The order of the low levels of LiH₅⁶⁺ (centred pentagon, R = 1.5 bohr)

Two electrons move in the continuum around fixed nuclei: H(1), H(2), H(3), H(4) and H(5) go round a regular pentagon, at a distance R from Li at its centre, where R = 1.5. In atomic units Ĥ = h₁ + h₂ + 1/r₁₂, with h = −∇²/2 − 3/r_Li − 1/r_H(1) − 1/r_H(2) − 1/r_H(3) − 1/r_H(4) − 1/r_H(5). Energies omit the nuclear repulsion, 5·3/1.5 + 5·1/1.7633 + 5·1/2.8532 ≈ 14.588. The point group is D5h, with Li at (0, 0, 0) and H(1) at (1.50, 0, 0) and the others placed by symmetry. Levels are numbered 1¹A₁′, 2¹A₁′, … in each sector. How much of their order can be proved?

Bounds are rounded outwards (lower ones down, upper ones up). Gaps come from the printed numbers.

The states of h below −1.51 are counted by the eigenvalues above 1 of its Birman–Schwinger kernel. Expanding that in 1710 Sturmians, with a bound on the rest, shows that eigenvalue number 29 is at most 0.986, so there are only 28: 5×a₁′ + 4×e₁′ + 3×a₂″ + 3×e₂′ + 2×e₁″ + e₂″. Gaussian orbitals |i⟩ approximate those, and 2×a₂″ + 3×a₁′ + 2×e₂′ + e₁″ + e₁′ more allow for correlation. Bounds on their residuals prove h ≥ Σ eᵢ|i⟩⟨i| − 1.51(1 − P), where P projects on all 41. These are the main ones used below, with their radius about the centre of charge, their mean inverse distance from each kind of centre (which shows where they sit) and their e:

orbital | √⟨r²⟩ | ⟨1/r_Li⟩ | ⟨1/r_H(1)⟩ | e
1a₁′ | 0.577 | 3.00 | 0.67 | −7.840
1e₁′ | 1.38 | 0.91 | 0.71 | −4.453
2a₁′ | 1.58 | 1.05 | 0.68 | −4.163
1a₂″ | 1.34 | 0.97 | 0.57 | −3.857
1e₂′ | 1.8 | 0.65 | 0.69 | −3.281
3a₁′ | 1.9 | 0.65 | 0.50 | −2.678
1e₁″ | 2.0 | 0.60 | 0.51 | −2.676
2e₁′ | 2.3 | 0.67 | 0.50 | −2.511
4a₁′ | 2.8 | 0.60 | 0.42 | −2.256
2a₂″ | 2.6 | 0.58 | 0.41 | −2.252
2e₂′ | 2.3 | 0.49 | 0.53 | −2.168

Without repulsion a configuration has its bare energy, the sum of its e. A state with an electron outside P is only known to lie above −7.840 − 1.51 = −9.350, a ceiling on every bound from these orbitals. Bazley's projection restores part of the repulsion: by Cauchy–Schwarz, 1/r₁₂ is at least the operator that is (Q r₁₂ Q)⁻¹ on a set Q of configurations and 0 elsewhere, so that replacement lowers every level. Here Q holds all 1681 products, and the true Ĥ in the same space gives upper bounds (64 s). Each gap is relative to the level's distance below the one-electron ion at −7.837.

level | leading configuration (uncertified) | its bare energy | lower | upper | gap
1¹A₁′ | (1a₁′)² 97% | −7.840 − 7.840 = −15.680 | −14.094 | −13.943 | 2.5%
1³E₁′ | 1a₁′ 1e₁′ 98% | −7.840 − 4.453 = −12.293 | −11.541 | −11.522 | 0.52%
1¹E₁′ | 1a₁′ 1e₁′ 97% | −7.840 − 4.453 = −12.293 | −11.449 | −11.408 | 1.1%
1³A₁′ | 1a₁′ 2a₁′ 99% | −7.840 − 4.163 = −12.003 | −11.323 | −11.307 | 0.46%
2¹A₁′ | 1a₁′ 2a₁′ 93% | −7.840 − 4.163 = −12.003 | −11.166 | −11.091 | 2.3%
1³A₂″ | 1a₁′ 1a₂″ 98% | −7.840 − 3.857 = −11.697 | −10.918 | −10.898 | 0.65%
1¹A₂″ | 1a₁′ 1a₂″ 95% | −7.840 − 3.857 = −11.697 | −10.820 | −10.782 | 1.3%
1³E₂′ | 1a₁′ 1e₂′ 99% | −7.840 − 3.281 = −11.121 | −10.517 | −10.500 | 0.64%
1¹E₂′ | 1a₁′ 1e₂′ 98% | −7.840 − 3.281 = −11.121 | −10.512 | −10.490 | 0.83%
1³E₁″ | 1a₁′ 1e₁″ 97% | −7.840 − 2.676 = −10.516 | −9.964 | −9.948 | 0.76%
1¹E₁″ | 1a₁′ 1e₁″ 97% | −7.840 − 2.676 = −10.516 | −9.959 | −9.942 | 0.81%
2³A₁′ | 1a₁′ 3a₁′ 97% | −7.840 − 2.678 = −10.518 | −9.952 | −9.938 | 0.67%
3¹A₁′ | 1a₁′ 3a₁′ 94% | −7.840 − 2.678 = −10.518 | −9.942 | −9.923 | 0.91%
2³E₁′ | 1a₁′ 2e₁′ 94% | −7.840 − 2.511 = −10.351 | −9.823 | −9.798 | 1.3%
2¹E₁′ | 1a₁′ 2e₁′ 88% | −7.840 − 2.511 = −10.351 | −9.777 | −9.728 | 2.6%
3³A₁′ | 1a₁′ 4a₁′ 98% | −7.840 − 2.256 = −10.096 | −9.668 | −9.627 | 2.3%
4¹A₁′ | 1a₁′ 4a₁′ 92% | −7.840 − 2.256 = −10.096 | −9.624 | −9.530 | 5.6%
2³A₂″ | 1a₁′ 2a₂″ 97% | −7.840 − 2.252 = −10.092 | −9.614 | −9.568 | 2.7%
2¹A₂″ | 1a₁′ 2a₂″ 94% | −7.840 − 2.252 = −10.092 | −9.576 | −9.497 | 4.8%
2³E₂′ | 1a₁′ 2e₂′ 99% | −7.840 − 2.168 = −10.008 | −9.549 | −9.521 | 1.7%
2¹E₂′ | 1a₁′ 2e₂′ 99% | −7.840 − 2.168 = −10.008 | −9.548 | −9.520 | 1.7%

The same calculation puts every other level at −9.350 or above, so exactly 6·1 + 5·2 + 5·3 + 5·6 = 61 states lie lower, counting each level's spin and spatial degeneracy. The proved order is 1¹A₁′ < 1³E₁′ < 1¹E₁′ < 1³A₁′ < 2¹A₁′ < 1³A₂″ < 1¹A₂″ < {1³E₂′, 1¹E₂′} < {1³E₁″, 1¹E₁″, 2³A₁′, 3¹A₁′} < 2³E₁′ < 2¹E₁′ < 3³A₁′ < {4¹A₁′, 2³A₂″, 2¹A₂″, 2³E₂′, 2¹E₂′}, with chains of overlapping enclosures in braces. Within braces, 1³E₁″ lies below 3¹A₁′; 2³A₂″ lies below 2³E₂′ and 2¹E₂′.

Separate Temple–Lehmann bounds with correlated Gaussians narrow 1¹A₁′ to [−13.954708, −13.954585], 1³E₁′ to [−11.52522, −11.52410] and 1¹E₁′ to [−11.41452, −11.41314].

Where one configuration makes up at least half of both a triplet and a singlet of the same symmetry, the best of these enclosures test Hund's rule. The means are those of the pure configuration in each spin:

configuration | levels | ⟨r₁₂⟩ | ⟨1/r₁₂⟩ | singlet − triplet | lower level
1a₁′ 1e₁′ | 1³E₁′, 1¹E₁′ | 1.46, 1.32 | 0.797, 0.956 | [0.10958, 0.11208] | triplet
1a₁′ 2a₁′ | 1³A₁′, 2¹A₁′ | 1.60, 1.55 | 0.712, 0.945 | [0.141, 0.232] | triplet
1a₁′ 1a₂″ | 1³A₂″, 1¹A₂″ | 1.41, 1.29 | 0.833, 1.01 | [0.078, 0.136] | triplet
1a₁′ 1e₂′ | 1³E₂′, 1¹E₂′ | 1.78, 1.77 | 0.634, 0.652 | [−0.012, 0.027] | undecided
1a₁′ 1e₁″ | 1³E₁″, 1¹E₁″ | 1.94, 1.94 | 0.590, 0.604 | [−0.011, 0.022] | undecided
1a₁′ 3a₁′ | 2³A₁′, 3¹A₁′ | 1.90, 1.90 | 0.605, 0.636 | [−0.004, 0.029] | undecided
1a₁′ 2e₁′ | 2³E₁′, 2¹E₁′ | 2.23, 2.19 | 0.583, 0.684 | [0.021, 0.095] | triplet
1a₁′ 4a₁′ | 3³A₁′, 4¹A₁′ | 2.70, 2.69 | 0.462, 0.543 | [0.003, 0.138] | triplet
1a₁′ 2a₂″ | 2³A₂″, 2¹A₂″ | 2.46, 2.43 | 0.521, 0.594 | [−0.008, 0.117] | undecided
1a₁′ 2e₂′ | 2³E₂′, 2¹E₂′ | 2.29, 2.28 | 0.492, 0.495 | [−0.027, 0.029] | undecided